Building Bazley's bound for ¹A₁′, ³E′ and ¹E′ in HeH₃³⁺ (centred triangle, R = 1.5 bohr)

Two electrons move in the continuum around fixed nuclei: H(1), H(2) and H(3) form an equilateral triangle, at a distance R from He at its centre, where R = 1.5. In atomic units Ĥ = h₁ + h₂ + 1/r₁₂, with h = −∇²/2 − 2/r_He − 1/r_H(1) − 1/r_H(2) − 1/r_H(3). Energies omit the nuclear repulsion, 3·2/1.5 + 3·1/2.598 ≈ 5.155. The point group is D3h, with He at (0, 0, 0), H(1) at (1.50, 0, 0), H(2) at (−0.75, 1.30, 0) and H(3) at (−0.75, −1.30, 0). In each of the sectors ¹A₁′ (totally symmetric), ³E′ (transforming like x) and ¹E′, the levels are E₀ ≤ E₁ ≤ …, with each multiplet counted once. Which configurations carry the lower bound on E₀?

Bounds are rounded outwards (lower ones down, upper ones up). Gaps and percentages come from the printed numbers.

The states of h below −0.58 are counted by the eigenvalues above 1 of its Birman–Schwinger kernel. Expanding that in 2024 Sturmians, with a bound on the rest, shows that eigenvalue number 31 is at most 0.957, so there are only 30: 7×a₁′ + 6×e′ + 4×a₂″ + 3×e″ + a₂′. Gaussian orbitals |i⟩ approximate those, and 4×a₁′ + a₂′ + 2×e′ + e″ + 2×a₂″ more, marked °, allow for correlation. Bounds on their residuals prove h ≥ Σ eᵢ|i⟩⟨i| − 0.58(1 − P), where P projects on all 43. These are the main ones used below, with their radius about the centre of charge, their mean inverse distance from each kind of centre (which shows where they sit) and their e:

orbital | √⟨r²⟩ | ⟨1/r_He⟩ | ⟨1/r_H(1)⟩ | e
1a₁′ | 0.845 | 2.01 | 0.68 | −4.003
1e′ | 1.67 | 0.74 | 0.73 | −2.352
2a₁′ | 2.00 | 0.91 | 0.63 | −1.988
1a₂″ | 1.76 | 0.73 | 0.52 | −1.914
2e′ | 2.3 | 0.52 | 0.52 | −1.404
3a₁′ | 2.6 | 0.46 | 0.44 | −1.251
1e″ | 2.7 | 0.45 | 0.42 | −1.218
3e′ | 3.4 | 0.42 | 0.37 | −1.119
4a₁′ | 3.9 | 0.42 | 0.33 | −1.009
6e′ | 5.8 | 0.26 | 0.23 | −0.663
7a₁′ | 6.4 | 0.25 | 0.21 | −0.612
8e′° | 2.7 | 0.99 | 0.62 | −0.150
10a₁′° | 3.5 | 1.09 | 0.62 | −0.120
11a₁′° | 1.6 | 1.77 | 0.80 | 1.503

Without repulsion a configuration has its bare energy, the sum of its e. A state with an electron outside P is only known to lie above −4.003 − 0.58 = −4.583, a ceiling on every bound from these orbitals. Bazley's projection restores part of the repulsion: by Cauchy–Schwarz, 1/r₁₂ is at least the operator that is (Q r₁₂ Q)⁻¹ on a set Q of configurations and 0 elsewhere, so that replacement lowers every level. A bound is set either by an eigenvalue of the matrix inside Q or by something left outside. Q starts from the lowest configuration. Each later step adds the lowest one outside if that holds the bound down, and otherwise the one that gains most at that step. The first few give a certificate: with their bare energies D on a diagonal and a rounded matrix M ≥ Q r₁₂ Q, completing squares in D + M⁻¹ − x leaves as many negative ones as there are eigenvalues below x. That is done with the exact M⁻¹ and shown rounded, without terms under 0.0005, and rounding M and x can leave it a little below the table's row for the same configurations. The conclusions use each table's last row, and not these short certificates.

¹A₁′ has 11·12/2 (a₁′⊗a₁′) + 8·9/2 (e′⊗e′) + 6·7/2 (a₂″⊗a₂″) + 4·5/2 (e″⊗e″) + 2·3/2 (a₂′⊗a₂′) = 136 configurations. From above, 128 correlated Gaussians give −6.8774, which leaves 1.1286 to recover from bare (1a₁′)².

added to Q | its bare energy | bound set by | E₀ ≥ | recovered
(1a₁′)² | −4.003 − 4.003 = −8.006 | Q's matrix | −7.075 | 82.5%
1a₁′ 2a₁′ | −4.003 − 1.988 = −5.991 | Q's matrix | −7.030 | 86.5%
1a₁′ 4a₁′ | −4.003 − 1.009 = −5.012 | Q's matrix | −7.023 | 87.1%
(1e′)² | −2.352 − 2.352 = −4.704 | Q's matrix | −7.016 | 87.7%
1a₁′ 10a₁′° | −4.003 − 0.120 = −4.123 | Q's matrix | −7.011 | 88.2%
1a₁′ 11a₁′° | −4.003 + 1.503 = −2.500 | Q's matrix | −7.003 | 88.9%
1a₁′ 7a₁′ | −4.003 − 0.612 = −4.615 | Q's matrix | −6.995 | 89.6%
all 136 |  | Q's matrix | −6.937 | 94.7%

For the first three, with x = −7.024:

rows of M | rows of M⁻¹, to four decimals | diagonal of D + M⁻¹ − x
1.074  −0.381  −0.104 | 1.0119  0.2120  0.0577 | 0.0299
−0.381  1.958  −0.513 | 0.2120  0.5744  0.0854 | 1.6074
−0.104  −0.513  3.707 | 0.0577  0.0854  0.2832 | 2.2952

The quadratic form is about 2.295(v₃ + 0.025v₁ + 0.037v₂)² + 1.604(v₂ + 0.131v₁)² + 0.0010v₁². Outside Q nothing is below 1a₁′ 3a₁′ at −5.254, so E₀ ≥ −7.024, against the table's −7.023.

³E′ has 11·8 (a₁′⊗e′) + 8·7/2 (e′⊗e′) + 8·2 (e′⊗a₂′) + 6·4 (a₂″⊗e″) + 4·3/2 (e″⊗e″) = 162 configurations. From above, 128 correlated Gaussians give −5.7605, which leaves 0.5945 to recover from bare 1a₁′ 1e′.

added to Q | its bare energy | bound set by | E₀ ≥ | recovered
1a₁′ 1e′ | −4.003 − 2.352 = −6.355 | Q's matrix | −5.820 | 90.0%
1e′ 2a₁′ | −2.352 − 1.988 = −4.340 | Q's matrix | −5.809 | 91.8%
1a₁′ 3e′ | −4.003 − 1.119 = −5.122 | Q's matrix | −5.800 | 93.4%
1a₁′ 8e′° | −4.003 − 0.150 = −4.153 | Q's matrix | −5.797 | 93.9%
1a₁′ 6e′ | −4.003 − 0.663 = −4.666 | Q's matrix | −5.793 | 94.5%
1e′ 2e′ | −2.352 − 1.404 = −3.756 | Q's matrix | −5.790 | 95.0%
2a₁′ 3e′ | −1.988 − 1.119 = −3.107 | Q's matrix | −5.788 | 95.4%
all 162 |  | Q's matrix | −5.771 | 98.2%

For the first three, with x = −5.801:

rows of M | rows of M⁻¹, to four decimals | diagonal of D + M⁻¹ − x
1.870  −0.369  −0.378 | 0.5620  0.0736  0.0629 | 0.0080
−0.369  2.753  0.074 | 0.0736  0.3731  0.0001 | 1.8341
−0.378  0.074  3.289 | 0.0629  0.0001  0.3113 | 0.9903

The quadratic form is about 1.834(v₂ + 0.040v₁)² + 0.990(v₃ + 0.064v₁)² + 0.0011v₁². Outside Q nothing is below 1a₁′ 2e′ at −5.407, so E₀ ≥ −5.801, against the table's −5.800.

¹E′ has 11·8 (a₁′⊗e′) + 8·9/2 (e′⊗e′) + 8·2 (e′⊗a₂′) + 6·4 (a₂″⊗e″) + 4·5/2 (e″⊗e″) = 174 configurations. From above, 128 correlated Gaussians give −5.6402, which leaves 0.7148 to recover from bare 1a₁′ 1e′.

added to Q | its bare energy | bound set by | E₀ ≥ | recovered
1a₁′ 1e′ | −4.003 − 2.352 = −6.355 | Q's matrix | −5.735 | 86.7%
1a₁′ 3e′ | −4.003 − 1.119 = −5.122 | Q's matrix | −5.718 | 89.1%
1a₁′ 8e′° | −4.003 − 0.150 = −4.153 | Q's matrix | −5.706 | 90.8%
1a₁′ 6e′ | −4.003 − 0.663 = −4.666 | Q's matrix | −5.695 | 92.3%
(1e′)² | −2.352 − 2.352 = −4.704 | Q's matrix | −5.690 | 93.0%
1e′ 2e′ | −2.352 − 1.404 = −3.756 | Q's matrix | −5.686 | 93.6%
1a₂″ 1e″ | −1.914 − 1.218 = −3.132 | Q's matrix | −5.685 | 93.7%
all 174 |  | Q's matrix | −5.665 | 96.5%

For the first three, with x = −5.707:

rows of M | rows of M⁻¹, to four decimals | diagonal of D + M⁻¹ − x
1.612  −0.462  −0.237 | 0.6656  0.1082  0.0973 | 0.0176
−0.462  3.258  −0.461 | 0.1082  0.3342  0.0842 | 0.9192
−0.237  −0.461  2.134 | 0.0973  0.0842  0.4976 | 2.0516

The quadratic form is about 2.052(v₃ + 0.047v₁ + 0.041v₂)² + 0.916(v₂ + 0.114v₁)² + 0.0012v₁². Outside Q nothing is below 1a₁′ 2e′ at −5.407, so E₀ ≥ −5.707, against the table's −5.706.

Taking out of the full Q every configuration with an orbital of one symmetry lowers the bounds by:

orbitals | ¹A₁′ | ³E′ | ¹E′
a₁′ | 1.069 (to bare (1a₁′)²) | 0.584 (to bare 1a₁′ 1e′) | 0.690 (to bare 1a₁′ 1e′)
e′ | 0.032 | 0.584 (to bare 1a₁′ 1e′) | 0.690 (to bare 1a₁′ 1e′)
a₂″ | 0.014 | 0.003 | 0.006
e″ | 0.001 | 0.003 | 0.007
a₂′ | under 0.001 | under 0.001 | 0.001

The full bounds took 36 s. In the vector that attains each (uncertified), the slack comes from the projected repulsion and from replacing h by e. Those two parts reach from the unrounded bound up to that vector's own true energy, and so need not add up to the gap to the Gaussians' upper bound. That gap is also given relative to the ionization energy (the ion's ground energy, from a separate trial function, less this level's upper bound: −4.002 + 6.877 = 2.875 for ¹A₁′, −4.002 + 5.760 = 1.758 for ³E′, −4.002 + 5.640 = 1.638 for ¹E′).

sector | leading weights | true − projected repulsion | ⟨h₁ + h₂⟩ − bare | gap
¹A₁′ | (1a₁′)² 0.965, 1a₁′ 2a₁′ 0.028, (1e′)² 0.0014 | 1.0527 − 0.9868 = 0.0659 | 0.0041 | 0.0596 (2.1%)
³E′ | 1a₁′ 1e′ 0.986, 1a₁′ 3e′ 0.0076, 1e′ 2a₁′ 0.0025 | 0.5699 − 0.5625 = 0.0074 | 0.0036 | 0.0105 (0.60%)
¹E′ | 1a₁′ 1e′ 0.967, 1a₁′ 3e′ 0.021, 1a₁′ 8e′° 0.0034 | 0.6664 − 0.6413 = 0.0251 | 0.0057 | 0.0248 (1.5%)